Ising model on the AlB₂-type lattice, with J₁, J₂, J₃, Y and h

The infinite AlB₂-type lattice consists of the integer points (x, y, z) with z even and x − y divisible by 3 (type A), or z odd and x − y not divisible by 3 (type B), with metric R² = 2x² + 2xy + 2y² + z². Each site has a spin σ = ±1, and H = Σ J σᵢσⱼ + Σ Y σᵢσⱼσₖσₗ − Σ h σᵢ, counting each pair once, with couplings labelled by symmetry class. Y acts on every image of the tetrahedron (0,0,0), (1,0,1), (0,1,1), (0,0,2) (2 per site).

class | R² | example | pairs per site
1 | 2 | (1,0,1) to (0,1,1), B–B | 1
2 | 3 | (0,0,0) to (1,0,1), A–B | 4
3 | 4 | (1,0,−1) to (1,0,1), B–B | 2/3

Bound the ground-state energy per site, E₀, for (J₁, J₂, J₃, Y, h) = (6, −1, −2, −2, 2), (3, 1, 1, 1, 1) and (3, 2, −1, −1, 3).

With spatial averages M = ⟨σ⟩, C = ⟨σᵢσⱼ⟩ and U = ⟨σᵢσⱼσₖσₗ⟩, the energy per site is E = J₁C₁ + 4J₂C₂ + (2/3)J₃C₃ + 2YU − (1/3)hM_A − (2/3)hM_B. An inequality that holds in every state of a small cluster can be averaged over all the cluster's symmetry images. That makes it a linear constraint on these moments in any configuration, periodic or not. Below, a, b, c, … are the values on a cluster's sites, in order, and brackets give the classes of their pairs. Each step adds a constraint that the last optimum violates, and minimizes E again. The steps were picked from a wider search, with the final certificate known.

For (6, −1, −2, −2, 2), E = −(2/3)M_A − (4/3)M_B + 6C₁ − 4C₂ − (4/3)C₃ − 4U. Term by term, E ≥ −52/3 at the moments (M_A, M_B, C₁, C₂, C₃, U) = (1, 1, −1, 1, 1, 1).
On the pair a (1,0,1), b (0,1,1) [types BB; in class 1], L₁ = ⟨(1−a)(1−b)⟩ = 1 − 2M_B + C₁ ≥ 0. It was −2 at the last optimum; now linear programming gives E ≥ −16 at (1, 0, −1, 1, 1, 1).
On (0,0,0), (1,0,1) [types AB; in class 2], L₂ = ⟨(1−a)(1+b)⟩ = 1 − M_A + M_B − C₂ ≥ 0. It was −1; now E ≥ −46/3 at (0, 0, −1, 1, 1, 1).
On the triangle a (0,0,0), b (1,0,1), c (0,1,1) [types ABB; bc in class 1; ab, ac in 2], ⟨(b+c−a)²⟩ = 3 + 2C₁ − 4C₂ ≥ 1, as the sum is odd, so L₃ = 1 + C₁ − 2C₂ ≥ 0. It was −2; now E ≥ −12 at (1, 0, −1, 0, 1, 1).
On the tetrahedron a (0,0,0), b (1,0,1), c (0,1,1), d (0,0,2) [types ABBA], add these lines, whose means follow the arrows:
  −2(a + d) → −4M_A
  −2(b + c) → −4M_B
  2bc → 2C₁
  ab + ac + bd + cd → 4C₂
  −2abcd → −2U
Over 2⁴ states the least sum is −4, so L₄ = 2 − 2M_A − 2M_B + C₁ + 2C₂ − U ≥ 0. It was −2; now E ≥ −34/3 at (0, 0, −1, 0, 1, 1).
The certificate is E + 34/3 = (1/3)L₁ + (7/3)L₃ + (1/3)L₄ + 3(1 + C₁) + (4/3)(1 − C₃) + (11/3)(1 − U), in which no term is negative. From above, a search of periodic cells suggests σ = −1 only where 4x − 4y + 3z ≡ 0, 5, 11 mod 12 (6-site cell). Per cell 6 of 6, 12 of 24 and 0 of 4 pairs are antiparallel, which matches the optimum, so E₀ = −34/3.
Relative to the ordering energy (a uniformly random configuration’s energy minus this one’s), 34/3, the gap went 53%, 41%, 35%, 5.9%, 0, and dropping one constraint reopens it to 5.9% (L₁), 35% (L₃) or 5.9% (L₄). For general couplings the multipliers are h/6 on L₁, (h − 12J₂)/6 on L₃, h/6 on L₄, (2J₁ + 4J₂ − h)/2 on (1 + C₁), −2J₃/3 on (1 − C₃) and (−12Y − h)/6 on (1 − U). Varying h alone, the proof holds for 0 ≤ h ≤ 8. Above 8 the structure is beaten by σ = +1 everywhere, with moments (1, 1, 1, 1, 1, 1).

For (3, 1, 1, 1, 1), E = −(1/3)M_A − (2/3)M_B + 3C₁ + 4C₂ + (2/3)C₃ + 2U. With L₁ to L₄, E ≥ −29/3 at (0, 0, −1, −1, −1, −1).
On the sites of L₃, (a+b+c)² ≥ 1 gives L₅ = 1 + C₁ + 2C₂ ≥ 0. It was −2; now E ≥ −6 at (1, 0, −1, 0, −1, −1).
The certificate is E + 6 = (1/3)L₁ + 2L₅ + (1/3)(1 − M_A) + (2/3)(1 + C₁) + (2/3)(1 + C₃) + 2(1 + U). Take σ = −1 only where 4x − 4y + 3z ≡ 1, 11 mod 12 (6-site cell). Per cell 6 of 6, 12 of 24 and 4 of 4 pairs are antiparallel, which matches the optimum, so E₀ = −6.
Relative to the ordering energy, 6, the gap went 61%, 0, and dropping one constraint reopens it to 5.6% (L₁) or 61% (L₅). As C₂ = (1/2)L₅ − (1/2)(1 + C₁), any configuration within ε of E₀ has −(3/4)ε ≤ C₂ ≤ (1/4)ε.

For (3, 2, −1, −1, 3), E = −M_A − 2M_B + 3C₁ + 8C₂ − (2/3)C₃ − 2U. With L₁ to L₅, E ≥ −26/3 at (−1, 1, 1, −1, 1, 1).
The certificate is E + 26/3 = L₄ + 2L₅ + (1 + M_A) + 2(1 + C₂) + (2/3)(1 − C₃) + (1 − U). Take σ = −1 on type A and σ = +1 on type B. Per cell 0 of 3, 12 of 12 and 0 of 2 pairs are antiparallel, which matches the optimum, so E₀ = −26/3.
Relative to the ordering energy, 26/3, dropping one constraint reopens the gap to 23% (L₄) or 46% (L₅). For general couplings the multipliers are h/3 on L₄, (3J₁ − h)/3 on L₅, h/3 on (1 + M_A), 4J₂ − 2J₁ on (1 + C₂), −2J₃/3 on (1 − C₃) and (−6Y − h)/3 on (1 − U). Varying J₂ alone, the proof holds for J₂ ≥ 3/2.

The searches whose results were kept took 0.03 s, with candidate clusters and inequalities already listed.